A Landau-level droplet of five bosons at L = 13 with V₀ and V₂ repulsion: bounds from smaller clusters

Five bosons in the plane are restricted to one Landau level, with orbitals of angular momentum 0, 1, 2, … and total angular momentum L = 13, which leaves 57 states. A pair of relative angular momentum m (even) has the energy V_m = 1 at m = 0, 0.5 at m = 2 and 0 beyond. Bound the least interaction energy E.

After allowing for any numerical error, bounds are rounded outwards (lower ones down, upper ones up). Gaps come from the printed numbers.

The energy is Σ V_m n_m, where n_m ≥ 0 is the mean number of pairs with that m, so conditions on the n_m bound it from below. The m of the 10 pairs sum to 5/2 times the part of L that isn't in the centre of mass, so Σ m n_m ≤ 5·13/2 = 32.5, a mean m ≤ 13/4. The optimum, on the convex hull of V_m, is n₀ = 1.875 and n₄ = 8.125, with V₀ = 1 and V₄ = 0, so E ≥ 1.875·1 + 8.125·0 → 1.87.

The guiding-centre structure factor at wave number √x is a mean square. Averaged over directions, that says S(x) = 2.5 exp(x/2) + Σ n_m L_m(x) ≥ 0, with Laguerre's L_m. That optimum satisfies this at all 19 points tried, so nothing is gained.

Clusters give another bound. Let e_k(M) be the least energy of k particles with angular momentum M. Any k of the five have the same energy per pair as the whole, and a mean internal M ≤ 13(k − 1)/4, so the lower convex hull of e_k over all M ≤ 13 bounds that energy. Only M near the mean are listed, but the hull also takes in the others, bounded by diagonalization or by the hull for k − 1.
k = 3, mean M ≤ 13/2: for M = 2 to 11, e₃ ≥ 2.25, 1.875, 1.5, 1.125, 0.75, 0.7499, 0.7499, 0.2078, 0.2078, 0.2078. The hull rests on M = 6 and 9, so E ≥ (10/3)·[(5/6)·0.75 + (1/6)·0.2078] ≥ 2.19.
k = 4, mean M ≤ 39/4: for M = 5 to 13, e₄ ≥ 3.5, 3, 2.5, 2, 1.9999, 1.5463, 1.4878, 1.1506, 1.1506. The hull rests on M = 8 and 10, so E ≥ (10/6)·[(1/8)·2 + (7/8)·1.5463] ≥ 2.67.

From above, the best single configuration, in the orbitals 2⁴ 5¹ (exponents are occupations), has n₀, n₂, …, n₁₂ ≈ 3.56, 1.56, 3.19, 1.69, 0, 0, 0 and, from all its unrounded n_m, E ≤ 4.35. Diagonalization gives 1.99, 1.63, 4.88, 1.13, 0.35, 0.02, 1×10⁻⁵ and E ≤ 2.82.
bound | largest matrix | E ≥ | gap/2.82 | time
pairs | 1 | 1.87 | 34% | –
pairs and S(x) | 1 | 1.87 | 34% | 2 ms
k = 3 | 16 | 2.19 | 22% | 20 ms
k = 4 | 39 | 2.67 | 5.3% | 20 ms

For L = 10 to 15, the best of these methods, rerun at each L, put E in [3.75, 3.76], [3.23, 3.65], [2.95, 3.57], [2.67, 2.82], [2.41, 2.75], [2.16, 2.49]. So it falls strictly on reaching L = 11 and 13, where the lowest state can't be a centre-of-mass excitation.